The saturation field of a Heisenberg magnet on a triangle with a tail

Site i has spin sᵢ and spin vector Sᵢ (ħ = 1). When −BΣᵢ Sᵢᶻ is added, the fully polarized state is a ground state exactly when B ≥ B*. Enclose B* for
  (a) H = 3S₁·S₂ + 2S₁·S₃ + 2S₂·S₃ + S₃·S₄, with spin 5/2 on sites 1 and 2; 1/2 on sites 3 and 4
  (b) H = S₁·S₂ + S₁·S₃ + S₂·S₃ + S₃·S₄, with all spins 1
  (c) H = S₁·S₂ + S₁·S₃ + S₂·S₃ + S₃·S₄, with spin 1/2 on sites 1 and 2; 1 on sites 3 and 4
  (d) H = 3S₁·S₂ + S₁·S₃ + S₂·S₃ + 2S₃·S₄, with all spins 1/2

(a) Put nᵢ = sᵢ − Sᵢᶻ ≥ 0 and let J be the couplings. Counted from the polarized state, the energy is Σ Jnᵢnⱼ + Σ (B − Σⱼ Jsⱼ)nᵢ plus the transverse exchange. With |A|² = A†A, that exchange is the cross part of W/2, where
  W = (1/31)|S₃⁺ + 31S₄⁺|² + (1/3)|3S₁⁺ + 3S₂⁺ + 2S₃⁺|² + (896/93)|S₃⁺|².
The rest of W is Σ κᵢSᵢ⁻Sᵢ⁺, and Sᵢ⁻Sᵢ⁺ = nᵢ(2sᵢ + 1 − nᵢ) ≤ 2sᵢnᵢ. Both W and Σ Jnᵢnⱼ are nonnegative and can be dropped. So no number of flips lowers the energy once B ≥ Σⱼ Jsⱼ + κᵢsᵢ at every site:
site | Σⱼ Jsⱼ | κᵢ | field
1 | 17/2 | 3 | 16
2 | 17/2 | 3 | 16
3 | 21/2 | 1/31 + 4/3 + 896/93 = 11 | 16
4 | 1/2 | 31 | 16
So B* ≤ 16.

One magnon, made by Σ uᵢSᵢ⁻, lowers the energy if B < Σ Jsᵢsⱼ(uᵢ − uⱼ)²/Σ sᵢuᵢ². With u = (1, −1, 0, 0),
  B* ≥ [(75/4)·2² + 5·1²]/[5·1²] = 16. The bounds meet, so B* = 16.

(b) Now
  W = (1/3)|S₃⁺ + 3S₄⁺|² + (1/2)|2S₁⁺ + S₂⁺ + S₃⁺|² + (1/6)|3S₂⁺ + S₃⁺|².
It is enough that B reach these fields:
site | Σⱼ Jsⱼ | κᵢ | field
1 | 2 | 2 | 4
2 | 2 | 1/2 + 3/2 = 2 | 4
3 | 3 | 1/3 + 1/2 + 1/6 = 1 | 4
4 | 1 | 3 | 4
So B* ≤ 4.

With u = (−1, −1, 3, −1),
  B* ≥ [3·4²]/[3·1² + 3²] = 4. The bounds meet, so B* = 4.

(c) Now
  W = (1/2)|S₃⁺ + 2S₄⁺|² + (1/2)|2S₁⁺ + 2S₂⁺ + S₃⁺|² + |S₁⁺ − S₂⁺|².
It is enough that B reach these fields:
site | Σⱼ Jsⱼ | κᵢ | field
1 | 3/2 | 2 + 1 = 3 | 3
2 | 3/2 | 2 + 1 = 3 | 3
3 | 2 | 1/2 + 1/2 = 1 | 3
4 | 1 | 2 | 3
So B* ≤ 3.

With u = (−1, −1, 2, −1),
  B* ≥ [2·3²]/[2·1² + 2²] = 3. The bounds meet, so B* = 3.

(d) Now
  W = (1/5)|2S₃⁺ + 5S₄⁺|² + (1/3)|3S₁⁺ + 3S₂⁺ + S₃⁺|² + (28/15)|S₃⁺|².
It is enough that B reach these fields:
site | Σⱼ Jsⱼ | κᵢ | field
1 | 2 | 3 | 7/2
2 | 2 | 3 | 7/2
3 | 2 | 4/5 + 1/3 + 28/15 = 3 | 7/2
4 | 1 | 5 | 7/2
So B* ≤ 7/2.

With u = (1, −1, 0, 0),
  B* ≥ [(3/4)·2² + (1/2)·1²]/[1²] = 7/2 = 3.5. The bounds meet, so B* = 7/2 = 3.5.